Closing an energy window from both sides: 7 electrons in 6 orbitals of the radical C#CC=[C]CN

The radical C₅H₆N (SMILES C#CC=[C]CN, with its heavy atoms numbered from the left). Bond lengths in Å: C3–C4 1.31; C4–C5 1.46. We keep 7 electrons in 6 localized ROHF/6-31G orbitals of the doublet, and freeze the other 36. Filled in the mean field: 1 = σ(C4–C5), 2 = sp(N), 3 = π(C3–C4). Half filled: 4 = sp(C4). Empty: 5 = π*(C3–C4), 6 = σ*(C4–C5).

H = Σ h_pq E_pq + ½ Σ (pq|rs)(E_pq E_rs − δ_qr E_ps), where E_pq = a_p†a_q + b_p†b_q, and a and b annihilate up and down electrons. Our bounds are for this finite model, defined by these rounded integrals, with h_pq = h_qp, (pq|rs) = (qp|rs) = (rs|pq) and all others zero. Repulsion integrals under 8 were replaced by their mean field. All energies are in millihartree.
h11 = −3169, h22 = −2205, h33 = −2270, h44 = −2470, h55 = −2104, h66 = −2102, h12 = 45, h14 = 29, h16 = −173, h24 = −78, h26 = −48, h35 = 335, h46 = −3
(11|11) = 710, (11|22) = 249, (11|33) = 353, (11|44) = 472, (11|55) = 419, (11|66) = 647, (22|22) = 707, (22|33) = 171, (22|44) = 201, (22|55) = 180, (22|66) = 270, (33|33) = 450, (33|44) = 387, (33|55) = 460, (33|66) = 345, (44|44) = 571, (44|55) = 439, (44|66) = 453, (55|55) = 503, (55|66) = 408, (66|66) = 644
(13|13) = 18, (14|14) = 45, (15|15) = 31, (16|16) = 147, (24|24) = 10, (26|26) = 9, (34|34) = 15, (35|35) = 133, (36|36) = 11, (45|45) = 25, (46|46) = 31, (56|56) = 23
(11|14) = −26, (11|16) = 24, (11|24) = 26, (11|26) = 32, (11|35) = −120, (11|46) = 23, (22|12) = −8, (22|14) = −22, (22|16) = −33, (22|24) = −49, (22|26) = −44, (22|35) = −20, (22|46) = 18, (33|16) = 70, (33|24) = 20, (33|26) = 12, (33|35) = 16, (33|46) = −24, (44|12) = 15, (44|14) = 40, (44|16) = 98, (44|24) = 35, (44|26) = 19, (44|35) = −102, (44|46) = −10, (55|12) = 10, (55|14) = 9, (55|16) = 90, (55|24) = 24, (55|26) = 17, (55|35) = −18, (55|46) = −19, (66|14) = −31, (66|24) = 22, (66|26) = 29, (66|35) = −110, (66|46) = 16
(12|16) = 14, (13|15) = −23, (13|36) = 12, (13|45) = −9, (13|56) = −19, (14|16) = 23, (14|35) = −9, (14|46) = 17, (15|34) = −8, (15|36) = −16, (15|45) = 14, (15|56) = 25, (16|24) = 10, (16|35) = −37, (16|46) = −29, (24|26) = 8, (24|35) = −9, (26|35) = −8, (34|45) = −17, (36|56) = −15

We want a narrow window on the energy E of the lowest doublet. Is the lower bound or the trial state more at fault? The variational 2-RDM (two-electron reduced density matrix) lower bound, or bootstrap, is a semidefinite program. Its unknowns are the one- and two-body moments (expectation values), and it minimizes ⟨H⟩ under conditions that the true state meets. The moments that it finds, the minimizer, need not be those of any state. They can be taken real, and averaged over spin rotations and the changes of orbitals' signs that leave H unchanged. For an open shell, averaging over rotations makes the program smaller but the bound weaker. We start with the sum rules ⟨N⟩ = 7, ⟨E_pq N⟩ = 7⟨E_pq⟩ and ⟨S²⟩ = ¾, and with ⟨O†O⟩ ≥ 0 for every O that removes two electrons (the P condition), adds two (Q) or moves one (G). At each step we try further conditions, going on to larger ones, up to a limit, if none gains much. We shortlist them by their results, and from that list keep the cheapest that gains at least half as much as the best. We then try some larger trial states, and take the smallest that would gain more than that condition did. As if full CI were out of reach, we allow at most 178 coefficients.

For orbital 1, say, α1 = a1†a1, β1 = b1†b1, α1′ = 1 − α1, n1 = E11, m1 = 2 − n1, S1 is its spin, and z1, s1 and d1 project on zero, single and double occupation. A configuration lists the number of electrons in each orbital. The upper bound comes from a cheap configuration-interaction (CI) trial state, here CI in the configurations 222100, 220120, 022102, 121111, 221110 and 022120, at −10822.380. Its main configurations, with their weights rounded down, are 222100 95.8%, 220120 2.7%, 221110 0.68%, 022102 0.45%, 121111 0.16%, 022120 0.02%. We start from the minimizer's likeliest configuration, and add others, now and later, in order of their gains in perturbation theory. Numbers are computed in floating point unless they are called proved. Proved bounds are rounded outwards. Unproved energies and gains can be off by 1 in their last digit, as we round them so that they add up. Working uses the printed numbers, an expectation value given without working uses the unrounded moments, and a 0 may be a small number rounded.

Step 1. P, Q and G give −10831.239, which leaves a gap of 8.859. We show a few of the moments, rounded, in units of 10⁻⁵. We mostly pick ones that differ a lot from the trial state's, or that a test below depends on.
moment | meaning | trial state | minimizer
z1 | σ(C4–C5) empty | 472 | 802
m1n5 | holes in σ(C4–C5) times electrons in π*(C3–C4) | 242 | 1547
m3n5 | holes in π(C3–C4) times electrons in π*(C3–C4) | 12010 | 14280
S1·S3 | spin correlation of σ(C4–C5) and π(C3–C4) | −113 | −230
S4·S5 | spin correlation of sp(C4) and π*(C3–C4) | −192 | 336
E61² | a pair from σ(C4–C5) to σ*(C4–C5) | −13166 | −15708
E43E54 | electrons from π(C3–C4) to sp(C4) and from sp(C4) to π*(C3–C4) | 12364 | 17520
Against the trial state, the minimizer changes the terms of H that move no electrons by +11.67. Among the others, it saves most on moving a pair from σ(C4–C5) to σ*(C4–C5) (−3.74), then a pair from π(C3–C4) to π*(C3–C4) (−2.56), then an electron from σ(C4–C5) to σ*(C4–C5) (−2.46).

Erdahl's T1 condition is ⟨O†O + OO†⟩ ≥ 0 for any sum O of products of three annihilators. The three-body terms cancel. T2 is like T1, but for products of a creator followed by two annihilators. The negative eigenvalues of the whole T1 matrix, over spin orbitals, add up to −9895 in those units, with most weight on products of the orbitals 345 (25%), 156 (16%), 146 (12%) and 135 (6%). Those of T2 add up to −44573, led by 5†45 (8%), 5†35 (7%), 4†35 (6%) and 3†16 (6%).

To find the numbered tests, we scan thousands of simple inequalities at the minimizer, and pick a few that it breaks, favouring short ones with a large estimated gain.

(1) X = α1′ + α3′ − β1′ takes integer values, so X(X − 1) ≥ 0.
⟨½X(X − 1)⟩ = ⟨β1′ − α1′β1′ + α1′α3′ − β1′α3′⟩ = 885 − 802 + 223 − 376 = −70, which is impossible. The trial state gives 4.8.

(2) This tests the amplitude for moving an electron from π(C3–C4) to π*(C3–C4) with the T1 operators u = a3b4a5, v = a3b3a4 and w = a4a5b5, writing (u,v) for ⟨u†v + vu†⟩.
(u,u) = ⟨α3β4α5 + α3′β4′α5′⟩ = ⟨α3′ − α3′β4 − α3′α5 + β4α5⟩ = 3774 − 1850 − 3542 + 1817 = 199
(v,v) = ⟨α3β3α4 + α3′β3′α4′⟩ = ⟨α4 + α3′β3′ − α3′α4 − β3′α4⟩ = 50113 + 3341 − 2123 − 1850 = 49481
(w,w) = ⟨α4α5β5 + α4′α5′β5′⟩ = ⟨1 − α4 − α5 − β5 + α4α5 + α4β5 + α5β5⟩ = 100000 − 50113 − 3739 − 3739 + 2040 + 1817 + 3573 = 49839
(u,v) = ⟨a5†b4†b3a4⟩ = 5518
(u,w) = ⟨−a4†b5†b4a3⟩ = −5518
(v,w) = ⟨a5†b5†b3a3⟩ = −17325
For O = 14u − v + w, (O,O) = 196(199) + 49481 + 49839 − 28(5518) + 28(−5518) − 2(−17325) = −136034, which is impossible. The trial state gives 14076.

T2′ extends T2 by letting each of its two squares add its own single annihilators, on any of the same orbitals, to O. Braces limit O to some orbitals. Three sets in braces give the orbitals for each of O's three factors. We can ask that a few orbitals have a positive reduced density matrix, with only the electron numbers and spins that the other orbitals can complete. Its higher moments are new unknowns, shared with any other condition on those orbitals.
A condition's cost is its number of Lagrange multipliers: one for an equation or inequality, and r(r + 1)/2 for each spin block with r rows, which makes 2034 for P, Q and G. Its least eigenvalue is that of its matrix at the current minimizer, in the moments' units, with a row for each distinct product of operators. Its gain is the rise in the bound when we add it and solve again. A density matrix has a row for each allowed state. Higher moments are chosen to make the least eigenvalue as large as possible, even where kept conditions share them.
To search for good orbitals for a type of condition, we estimate the gains of many choices, solve with up to three of the most promising, and list the best. Other candidates may just take the orbitals of a numbered test. In all we solve with 14 conditions, and list 8.
condition | cost | least eigenvalue | gain
(2) alone | 1 | – | 0.962
density matrix of {1,3} | 15 | −18 | 0.076
density matrix of {3,5} | 15 | −28 | 0.143
(1) for every choice of orbitals | 30 | – | 0.076
T2 on {1,3} | 39 | −71 | 0.076
T2 on {3,5}†{4}{3,5} | 46 | −1639 | 1.237
(2) for every choice of orbitals | 60 | – | 1.043
T2′ on {3,5,6}†{4}{3,4,5} | 297 | −1750 | 1.352
We keep (2) alone, and the gap falls to 7.897.

We can also lower the upper bound. The trial state has 11 coefficients, one for each spin-adapted configuration, and we try some with more.
trial state | coefficients | fall in energy
the same CI with 122101, 122002, 020122, 022201, 121210, 122020, 211111 and 211210 added | 26 | 2.657
CISD (up to two electrons moved from 222100) | 87 | 2.456
multireference CISD (up to two electrons moved from 222100 or 220120) | 130 | 3.085
CISDT (up to three electrons moved from 222100) | 172 | 2.689
We move to the same CI with 122101, 122002, 020122, 022201, 121210, 122020, 211111 and 211210 added, at −10825.037, and the gap falls to 5.240.

Step 2. The unit is now 10⁻⁴.
moment | meaning | trial state | minimizer
z1 | σ(C4–C5) empty | 53 | 83
S1·S4 | spin correlation of σ(C4–C5) and sp(C4) | −1 | 14
S3·S4 | spin correlation of π(C3–C4) and sp(C4) | −48 | −141
S4·S5 | spin correlation of sp(C4) and π*(C3–C4) | −19 | 50
E61² | a pair from σ(C4–C5) to σ*(C4–C5) | −1386 | −1616

The negative eigenvalues of T1 add up to −983, led by 345 (25%), 156 (16%), 146 (11%) and 335 (7%). Those of T2 add up to −4202, led by 4†35 (7%), 5†45 (7%), 3†16 (6%) and 3†34 (6%).

(3) W = S1·S3 − S1·S4 vanishes unless σ(C4–C5) has an unpaired electron. If only orbital 3 has one too, W ≥ −¾, and if only 4 has, W ≥ −¼. If both have, W is 0 in the quartet and ±½√3 in the doublets. So, rounding down, W ≥ −⅞ s1.
⟨⅞ s1 + S1·S3 − S1·S4⟩ = ⅞(9) + (−17) − 14 ≈ −23.1, which is impossible. The trial state gives 14.2.

(4) The spin of sp(C4) can couple to σ(C4–C5) only while that holds one electron, and S1·S4 is −¾ in a singlet and ¼ in a triplet. So S1·S4 ≤ ¼ s1.
⟨¼ s1 − S1·S4⟩ = ¼(9) − 14 = −11.75, which is impossible. The trial state gives 8.7.

We solve with 15 conditions, and list 8.
condition | cost | least eigenvalue | gain
density matrix of {1,4} | 15 | −6.5 | 0.059
density matrix of {1,4,6} | 104 | −4.1 | 1.023
density matrix of {1,3,4} | 104 | −3.3 | 0.632
(3) for every choice of orbitals | 120 | – | 0.220
T2 on {1,6}†{1,6}{4,6} | 126 | −42 | 0.645
T2′ on {3,5,6}†{4}{3,4,5} | 297 | −130 | 0.390
T2 on {1,4,6} | 423 | −49 | 0.816
T2′ on {1,3,5}†{1}{3,4,5,6} | 673 | −23 | 0.744
We keep the density matrix of {1,4,6}, and the gap falls to 4.217.

trial state | coefficients | fall in energy
the same CI with 021112, 112201, 120121 and 220102 added | 33 | 0.325
multireference CISD (up to two electrons moved from 222100 or 220120) | 130 | 0.428
multireference CISD (up to two electrons moved from 222100, 220120 or 221110) | 152 | 0.563
CISDT (up to three electrons moved from 222100) | 172 | 0.032
The condition gained more, so the trial state stays.

Step 3.
moment | meaning | trial state | minimizer
m3n5 | holes in π(C3–C4) times electrons in π*(C3–C4) | 1233 | 1329
S3·S4 | spin correlation of π(C3–C4) and sp(C4) | −48 | −101
S4·S5 | spin correlation of sp(C4) and π*(C3–C4) | −19 | 49
S5·S6 | spin correlation of π*(C3–C4) and σ*(C4–C5) | −12 | −4
E61² | a pair from σ(C4–C5) to σ*(C4–C5) | −1386 | −1560
Against the trial state, the minimizer changes the terms of H that move no electrons by +4.81. Among the others, it saves most on moving a pair from σ(C4–C5) to σ*(C4–C5) (−2.56), then a pair from π(C3–C4) to π*(C3–C4) (−1.12), then two electrons from σ(C4–C5) and π(C3–C4) to π*(C3–C4) and σ*(C4–C5) (−0.88).

The negative eigenvalues of T1 add up to −777, led by 345 (24%), 156 (20%), 356 (7%) and 335 (7%). Those of T2 add up to −3412, led by 5†45 (7%), 3†16 (7%), 4†35 (7%) and 1†15 (5%).

(5) While π*(C3–C4) holds one electron, the other orbitals have spin 0 or 1, to make ½ in all. Then S5·S = ½(S² + S5² − (S − S5)²) is ¾ or −¼. So S5·S ≤ ¾ s5.
⟨S5·S⟩ = ⟨¾ s5 + S1·S5 + S2·S5 + S3·S5 + S4·S5 + S5·S6⟩ = ¾(67) + 0 + 0 + 12 + 49 + (−4) ≈ 107
⟨¾ s5 − S5·S⟩ = ¾(67) − 107 ≈ −57, which is impossible. The trial state gives 19.3. Mixing in 57/76.3 ≈ 75% of the trial state would repair it, so alone it can close at most that much of the gap.

(6) X = α3′ + β3′ − α5 takes integer values, so X(X − 1) ≥ 0.
⟨½X(X − 1)⟩ = ⟨α5 + α3′β3′ − α3′α5 − β3′α5⟩ = 357 + 300 − 328 − 336 = −7, which is impossible. The trial state gives 3.5.

We solve with 15 conditions, and list 8.
condition | cost | least eigenvalue | gain
(5) alone | 1 | – | 0.037
(5) for every choice of orbitals | 6 | – | 0.037
density matrix of {3,5} | 15 | −1.8 | 0.077
T2′ on {1,3} | 81 | −6.5 | 0.031
T1 on {1,3,4,5} | 220 | −81 | 0.998
T2 on {1,4,6} | 423 | 0.15 | 0.000
T2 on {1,3,4,5,6}†{6}{1,3,5,6} | 750 | −35 | 1.004
density matrix of {1,3,5,6} | 846 | −0.81 | 1.911
The last addition has cut the gain of T2 on {1,4,6} from 0.816 to 0.000. We keep T1 on {1,3,4,5}, and the gap falls to 3.219.

trial state | coefficients | fall in energy
the same CI with 021112, 112201, 120121 and 220102 added | 33 | 0.325
CI with at most one singly occupied orbital | 60 | −5.361
multireference CISD (up to two electrons moved from 222100 or 220120) | 130 | 0.428
CISDT (up to three electrons moved from 222100) | 172 | 0.032
The condition gained more, so the trial state stays.

Step 4.
moment | meaning | trial state | minimizer
d6 | σ*(C4–C5) doubly occupied | 52 | 69
m3n6 | holes in π(C3–C4) times electrons in σ*(C4–C5) | 24 | 107
n5n6 | electrons in π*(C3–C4) times electrons in σ*(C4–C5) | 24 | 113
S3·S6 | spin correlation of π(C3–C4) and σ*(C4–C5) | 3 | 16
E61² | a pair from σ(C4–C5) to σ*(C4–C5) | −1386 | −1518

The negative eigenvalues of T1 add up to −553, led by 156 (25%), 345 (15%), 136 (11%) and 356 (9%). Those of T2 add up to −2412, led by 3†16 (7%), 6†36 (6%), 6†56 (5%) and 4†16 (4%).

(7) The spin of π(C3–C4) can couple to σ*(C4–C5) only while that holds one electron. So S3·S6 ≤ ¼ s6.
⟨¼ s6 − S3·S6⟩ = ¼(17) − 16 = −11.75, which is impossible. The trial state gives 4.1. So alone it can close at most 11.75/15.85 ≈ 74% of the gap.

We solve with 13 conditions, and list 6.
condition | cost | least eigenvalue | gain
(7) alone | 1 | – | 0.075
density matrix of {1,3,6} | 104 | −1.5 | 0.318
T2 on {1,3,6} | 423 | −17 | 0.132
T2′ on {1,3,6} | 606 | −18 | 0.146
T2 on {1,2,4,6}†{1,6}{3,5} | 664 | −34 | 0.996
density matrix of {1,3,5,6} | 846 | −0.78 | 1.609
We keep T2 on {1,2,4,6}†{1,6}{3,5}, and the gap falls to 2.223.

trial state | coefficients | fall in energy
the same CI with 021112 and 112201 added | 30 | 0.214
the same CI with 021112, 112201, 120121 and 220102 added | 33 | 0.325
the same CI with 021112, 112201, 120121, 220102, 202201, 202102, 120022 and 020221 added | 37 | 0.433
CISDT (up to three electrons moved from 222100) | 172 | 0.032
The condition gained more, so the trial state stays.

We stop here, at our limit of four steps.

These four additions cost 989. Leaving out each addition in turn would lose 0.000, 0.753, 1.270 and 0.996. So (2) could now be dropped. For comparison, with the last trial state, P, Q and G would leave 1.248 with all of T1 at a cost of 2695, or 0.626 with all of T2′ at a cost of 30201.

For the member of the multiplet with Sz = S, which S₊ annihilates, instead of the average over rotations, P, Q and G alone would cost 5772 and leave an energy gap of 2.713.

For the conditions that we kept, the Lagrange multipliers write H as a constant plus terms with nonnegative expectation values (a sum-of-squares certificate, too long to print). Rounding them and the trial state, checking in exact arithmetic and rounding the result outwards proves −10827.260 ≤ E ≤ −10825.037.
Evaluating the certificate in the trial state shows where the remaining gap is, rounded so as to add up: 0.105 in P, 0.334 in Q, 0.763 in G, 0.274 in the density matrix of {1,4,6}, 0.279 in T1 on {1,3,4,5} and 0.468 in T2 on {1,2,4,6}†{1,6}{3,5}. The other condition has under 0.001. Full CI, which is affordable here, gives −10825.604, so 0.567 of the gap is the trial state's own error.